Casimir bounds for a Heisenberg magnet on a graph of six sites and seven bonds

Site i has spin sᵢ and spin vector Sᵢ (ħ = 1). Enclose the lowest eigenvalue E₀ of
  (a) H = 3S₁·S₂ + 2S₂·S₃ + 2S₂·S₄ + 2S₃·S₄ + 2S₃·S₅ + 2S₄·S₅ + 3S₅·S₆, with all spins 3/2
  (b) H = S₁·S₂ + 2S₂·S₃ + 2S₂·S₄ + 2S₃·S₄ + 2S₃·S₅ + 2S₄·S₅ + S₅·S₆, with all spins 1/2

(a) Giving each term its own lowest eigenvalue, E₀ ≥ −60. Larger blocks can do better, and the addition of angular momenta solves some of them.

If the spins of two groups of sites add up to p ≥ q, the scalar product of their spin vectors is at least −q(p + 1). Allowing stars (a site with some of its neighbours), write H as the sum of the left sides in
  S₁·S₂ ≥ −(3/2)·(5/2) = −15/4
  2S₃·S₄ ≥ −2·(3/2)·(5/2) = −15/2
  S₅·S₆ ≥ −15/4
  2S₂·(S₁ + S₃ + S₄) ≥ −2·(3/2)·(11/2) = −33/2
  2S₅·(S₃ + S₄ + S₆) ≥ −33/2
The shared terms add up: 1 + 2 = 3 for S₁·S₂, S₅·S₆. So E₀ ≥ −48.

Over all pairs of a group with total spin S, Σ Sᵢ·Sⱼ = [S(S+1) − Σ sᵢ(sᵢ+1)]/2. Allowing fully connected groups, write H as the sum of the left sides in
  S₁·S₂ ≥ −15/4
  3S₅·S₆ ≥ −3·(3/2)·(5/2) = −45/4
  2S₂·(S₁ + S₃ + S₄) ≥ −33/2
  2[S₃·S₄ + S₃·S₅ + S₄·S₅] ≥ 2(3/4 − 3·(15/4))/2 = −21/2
Here 1 + 2 = 3 for S₁·S₂. So E₀ ≥ −42. Allowing bipartite blocks (two groups with every bond between them) gains nothing.

For an upper bound, take the state with
  S₁ + S₃ + S₄ + S₆ (spin 6) and S₂ + S₅ (spin 3) coupled to spin 3 up, with scalar product −21 and ⟨S₁ᶻ⟩ = ⟨S₃ᶻ⟩ = ⟨S₄ᶻ⟩ = ⟨S₆ᶻ⟩ = 21/16, ⟨S₂ᶻ⟩ = ⟨S₅ᶻ⟩ = −9/8
In a group of sites at its largest spin p, Sᵢ acts as sᵢ/p times the group's spin, and an inner bond gives sᵢsⱼ. The moments follow from a rule: if spins p and q are coupled to total spin S with Sᶻ = S, the first has the mean z component [S(S+1) + p(p+1) − q(q+1)]/(2S + 2). This gives ⟨H⟩ = 3·(−21/8) + 2·(−21/8) + 2·(−21/8) + 2·(9/4) + 2·(−21/8) + 2·(−21/8) + 3·(−21/8) = −129/4 = −32.25.

Hence −42 ≤ E₀ ≤ −32.25, a gap of 30% of the trial energy's depth below the spectrum's mean (at 0). Numerically (uncertified) E₀ ≈ −34.1555, so the lower bound has 80% of the slack.

(b) Term by term, E₀ ≥ −9.

Allowing stars, write H as the sum of the left sides in
  S₂·(S₁ + S₃ + S₄) ≥ −(1/2)·(5/2) = −5/4
  S₃·(S₂ + S₄ + S₅) ≥ −5/4
  S₄·(S₂ + S₃ + S₅) ≥ −5/4
  S₅·(S₃ + S₄ + S₆) ≥ −5/4
Here 1 + 1 = 2 for S₂·S₃, S₂·S₄, S₃·S₄, S₃·S₅, S₄·S₅. So E₀ ≥ −5.

Allowing fully connected groups, write H as the sum of the left sides in
  S₂·(S₁ + S₃ + S₄) ≥ −5/4
  S₅·(S₃ + S₄ + S₆) ≥ −5/4
  S₂·S₃ + S₂·S₄ + S₃·S₄ ≥ (3/4 − 3·(3/4))/2 = −3/4
  S₃·S₄ + S₃·S₅ + S₄·S₅ ≥ −3/4
Here 1 + 1 = 2 for S₂·S₃, S₂·S₄, S₃·S₅, S₄·S₅, S₃·S₄. So E₀ ≥ −4. Allowing bipartite blocks gains nothing.

For an upper bound, take 4a + 3b − c, where a = (1,6)(2,3)(4,5), b = (1,6)(2,4)(3,5), c = (1,3)(2,5)(4,6) are products of singlets (↑↓ − ↓↑)/√2. Between two of them, Sᵢ·Sⱼ is −3/4 or 3/4 times the overlap if their bonds link i to j in an odd or even number of steps, and otherwise 0. So
  ⟨a|H|a⟩ = (3/4)(−2 − 2) = −3
  ⟨a|b⟩ = 1/2, ⟨a|H|b⟩ = (3/8)(−2 − 2 + 2 − 2 − 2) = −9/4
  ⟨a|c⟩ = 1/4, ⟨a|H|c⟩ = (3/16)(1 − 2 + 2 − 2 + 2 − 2 + 1) = 0
  ⟨b|H|b⟩ = (3/4)(−2 − 2) = −3
  ⟨b|c⟩ = −1/4, ⟨b|H|c⟩ = (−3/16)(−1 + 2 − 2 − 2 − 2 + 2 − 1) = 3/4
  ⟨c|H|c⟩ = (3/4)(0) = 0
and ⟨H⟩ = [16·(−3) + 24·(−9/4) + 9·(−3) − 6·(3/4)]/[16 + 24·(1/2) − 8·(1/4) + 9 − 6·(−1/4) + 1] = −3.56.

Hence −4 ≤ E₀ ≤ −3.56, a gap of 12% of the trial energy's depth below the spectrum's mean (at 0). Numerically E₀ ≈ −3.7210, so the lower bound has 63% of the slack.